A one-dimensional complex ABC with contact forces

The real line holds one particle A of mass 1 and charge −1, one particle B of mass 4 and charge −1 and one particle C of mass 5 and charge 6. H = Σpᵢ²/2mᵢ + Σgᵢⱼδ(xᵢ − xⱼ) over three pairs (ħ = 1), with the charges' products g(AB) = 1, g(AC) = −6 and g(BC) = −6. Is ABC stable, and where is the bottom E of its spectrum?

Decimal bounds, including those on the margin of stability, are rounded outwards (lower ones down, upper ones up). Percentages come from the printed bounds.

A pair of reduced mass μ has the cusp exp(−κ|x|), with κ = −μg: κ(AB) = −1 × 4/5 = −4/5, κ(AC) = 6 × 5/6 = 5 and κ(BC) = 6 × 20/9 = 40/3. So AC is bound at −½ × 5 × 6 = −15 and BC is bound at −½ × 40/3 × 6 = −40.

Hall–Post: the internal kinetic energy is the sum of the pairs' relative ones with weights (mᵢ + mⱼ)/10, and each weight divides that pair's energy. Dropping the AB repulsion leaves E ≥ −15/(3/5) − 40/(9/10) = −625/9 ≥ −69.4445.

Barta: E is at least the least Hψ/ψ of any positive ψ. The product ψ of the three cusps cancels every δ, and decays in each gap at the rate a = Σκ of the pairs spanning it. With vᵢ = −∂ᵢ ln ψ/mᵢ, the three orderings up to reflection have
ordering | a | v | Hψ/ψ = −Σ½mv² | probability
ABC | 21/5, 55/3 | −21/5, −53/15, 11/3 | −441/50 − 5618/225 − 605/18 = −337/5 | 94/263
ACB | 21/5, 188/15 | −21/5, −5/3, 47/15 | −441/50 − 125/18 − 4418/225 = −177/5 | 275/526
BAC | 188/15, 55/3 | −47/15, −29/5, 11/3 | −4418/225 − 841/50 − 605/18 = −1051/15 | 63/526
The least value, in BAC, proves E ≥ −1051/15 ≥ −70.0667. The probabilities go as 1/Πa, and averaging gives E ≤ −67051/1315 ≤ −50.9893.

The v need not be a gradient. Squaring ∂ᵢ + mᵢvᵢ proves E ≥ −max Σ½mv² whenever the separation speeds of two neighbours, before and after their exchange, add up to at least −2g: −2 for AB, 12 for AC and 12 for BC. The optimum rounds to this, with v reversed and negated in mirror images.
ordering | v | Σ½mv²
ABC | −3.84, −3.08, 3.23 | 52.42785
ACB | −5.44, −1.93, 3.76 | 52.38425
BAC | −2.59, −5.35, 3.14 | 52.37645
In ACB, for instance, AC has 3.51 + 8.49 = 12 with CAB and CB has 5.69 + 6.31 = 12 with ABC. Hence E ≥ −52.42785.

For an upper bound, let the rate in a gap depend freely on the two groups that it separates: a = 4.6 for A–BC, 13.5 for B–AC and 17.4 for C–AB.
ordering | probability | v | Σ½mv² | contacts Σga
ABC | 0.3803 | −4.6, −3.2, 3.48 | 61.34 | 4.6 − 104.4 = −99.8
ACB | 0.4901 | −4.6, −1.78, 3.375 | 41.28 | −27.6 − 81 = −108.6
BAC | 0.1296 | −3.375, −3.9, 3.48 | 60.66 | 13.5 − 104.4 = −90.9
The unrounded entries give E ≤ −51.5404, and sums of 3, 8 and 24 such functions give −51.6918, −51.8469 and −51.8787 (0.69 s).

Against E ≤ −51.8787, relative gaps are 34% for Hall–Post, 35% for Barta and 1.0% for the unrounded v, whose bound is −52.4009 (9 ms). Dropping the AB repulsion lowers that to −55.846. Uncertified, the optimum's multipliers (and the trial state) give probability 0.439 (0.470) to ACB, 0.409 (0.396) to ABC and 0.152 (0.134) to BAC, while ⟨δ⟩ is 3.14 (3.39) for AB, 4.77 (4.63) for AC and 13.22 (13.23) for BC.

Thresholds are −40 for A + BC, −15 for B + AC and 0 for C + AB. So ABC is stable, by at least 11.8787 and at most 12.4009, against A + BC.